Delsarte–Yudin and Cohn–Woo three-point bounds for 14 axes on ℝP² with the logarithmic repulsion −ln r

N = 14 undirected axes in ℝ³ act as classical particles. Two at an angle θ have the distance r = sin θ. The energy E sums −ln r over all 91 pairs, and E₀ is its minimum.

Bounds are rounded outwards (lower ones down, upper ones up). The percentages that pairs and triples leave or close come from the printed bounds, and shares of the slack are rounded so that they add up.

With t = cos²θ, a pair has f(t) = −½ ln(1 − t). The zonal polynomials of ℝP² are P₁ = (3t − 1)/2, P₂ = (35t² − 30t + 3)/8, P₃ = (231t³ − 315t² + 105t − 5)/16, P₄ = (6435t⁴ − 12012t³ + 6930t² − 1260t + 35)/128, … By the addition theorem, each structure factor S_k = 1 + (1/7) Σ_pairs P_k(t) is a sum of squares. For h = Σ c_k P_k,
E = 98 c₀ − 7 h(1) + Σ_pairs (f − h) + 7 Σ_(k≥1) c_k S_k,
so E₀ ≥ 98 c₀ − 7 h(1) if h ≤ f and c₁, c₂, … ≥ 0.

Where should h touch f? The uniform moments are ⟨t^j⟩ = 1/3, 1/5, 1/7, 1/9, … If S₁ to S_m vanished, a particle's 13 partners would have Σ t^j = 14⟨t^j⟩ − 1 = 11/3, 9/5, 1, 5/9, … up to j = m. Rule m, the Gauss or Radau quadrature for these sums, puts w partners at each root t of a polynomial. As f's derivatives are nonnegative, its Hermite interpolant there is an h ≤ f. Each has c_k ≥ 0, and proves E₀ ≥ 7 Σ w f. The last column is the rule's own 1 + Σ w P_(m+1)(t), which no real configuration can make negative. All entries are calculated from the unrounded t and w.
m | polynomial | t (w) | f(t) | lower bound | S_(m+1)
1 | 39t − 11 | 11/39 (13) | 0.1657 | 15.07 | −3.4
2 | t(55t − 27) | 0 (5.53), 0.491 (7.47) | 0, 0.3376 | 17.649 | −1.7
3 | 70t² − 45t + 3 | 0.076 (7.54), 0.567 (5.46) | 0.03927, 0.4189 | 18.0796 | 0.51
At m = 4, the rule has a root outside (0, 1). Rule 3 has S₅ = 4.3, S₆ = −1.1, S₇ = 0.62, S₈ = 0.90, S₉ = 1.6. Imposing S_k ≥ 0 up to k = 16 gives 18.0988.

For an explicit h of degree 3, round the nodes to 0.1, 0.1, 0.55, 0.55 (doubled where h is tangent). Calculated unrounded and shown to 6 decimals, f's divided differences are
order 0: 0.05268, 0.05268, 0.399254, 0.399254
order 1: 0.555556, 0.770164, 1.111111
order 2: 0.476907, 0.757661
order 3: 0.623899
h = 0.05268 + 0.555556(t − 0.1) + 0.476907(t − 0.1)² + 0.623899(t − 0.1)²(t − 0.55)
= −0.001538 + 0.535042t + 0.008982t² + 0.623899t³
= 0.267735 + 0.658922 P₁ + 0.196515 P₂ + 0.043214 P₃.
Here f − h = (t − 0.1)²(t − 0.55)² f⁽⁴⁾(ξ)/24 ≥ 0, h(1) = 1.166386 and E₀ ≥ 18.073.

Could real particles follow rule 3? Call its shells A, B. The polynomials ℓ_a = Σ ℓ_ak P_k that are 1 on shell a and 0 on the others are 0.4758 − 1.3557 P₁, 0.5242 + 1.3557 P₁. Sums of their products would be uniform averages, so a pair in shell c, at t, would carry 14 Σ ℓ_ak ℓ_bk P_k(t)/n_k − ℓ_a(1)δ_bc − ℓ_b(1)δ_ac triangles with the other sides a and b, where n_k = 1, 5 counts harmonics. The table uses the unrounded t and ℓ.
ab on c | Gram determinant (best signs) | count
AA on A | 0.815 | 2.939
AB on A | 0.395 | 3.602
BB on A | 0.102 | 1.857
AA on B | 0.395 | 4.975
AB on B | 0.102 | 2.566
BB on B | 0.153 | 1.893
The counts aren't all integers.

For three distinct particles x, y, z let u = x·y, v = x·z, p = y·z − uv and q = (1 − u²)(1 − v²). The zonal polynomials of the azimuths about x become Q₀ = 1, Q₁ = p, Q₂ = 2p² − q, Q₃ = 4p³ − 3pq, Q₄ = 8p⁴ − 8p²q + q², Q₅ = 16p⁵ − 20p³q + 5pq², … Averaged over triples, for i, j of the parity of k, M_k[i, j] = 12⟨u^i v^j Q_k⟩ + ⟨u^(i+j) (1 − u²)^k⟩ is positive semidefinite, by the same addition theorem, and the Gram determinant requires q ≥ p². A semidefinite program adds this up to total degree D, and interval arithmetic verifies its bound.
D | moments | nearest shells t (w) with w > 0.06, uncertified | lower bound | seconds
12 | 33 | 0.04 (3.2), 0.08 (2), 0.16 (2.6), 0.58 (5.2) | no gain | 0.5
16 | 63 | 0.02 (2.4), 0.1 (4.9), 0.28 (0.6), 0.57 (4.8), 0.65 (0.3) | 18.1070 | 0.6
20 | 107 | …, 0.05 (4.2), 0.15 (2.6), 0.47 (1.3), 0.59 (4), 0.71 (0.1) | 18.1241 | 3.5
24 | 168 | …, 0.05 (3.6), 0.13 (2.8), 0.3 (0.7), 0.54 (3.1), 0.62 (2) | 18.1303 | 33

The best of 1000 numerical descents has, numerically, the point group C2h, 8 kinds of site and the Delaunay coordinations 5 (×6), 6 (×8), with t from 0.001 to 0.661. Its verified energy gives 18.1303 ≤ E₀ ≤ 18.1607. Random positions average 27.924, so the correlation energy (the amount that the upper bound saves) is 9.763. Pairs alone leave 0.63% of the correlation energy. Triples close 0% of that at D = 12, 13.2% at D = 16, 40.9% at D = 20 and 50.9% at D = 24, leaving 0.31%.

At D = 20 the gain over pairs (uncertified) falls to 94% without M₀, 28% without M₁, 27% without M₂, 30% without M₃, 68% without M₄ and 67% without M₅. It stays above 95% without q ≥ p². These tests don't cover the other constraints. At D = 24, S₁ to S₇ are 0.00013, 0.0018, 0.00047, 0.96, 3.1, 0.15, 0.29 in the relaxed optimum and 0.00036, 0.0013, 0.018, 1.1, 2.6, 0.48, 0.49 in the trial. On the trial, the certificate's slack comes from penalized triangles (24%), M₅ (16%), M₄ (11%), M₃ (10%), M₈ (10%), M₇ (8%), M₆ (7%), M₁ (6%) and smaller terms (8%). No pair's slack can exceed the gap, so interval bounds on it show that a ground state has every r ≥ 0.26.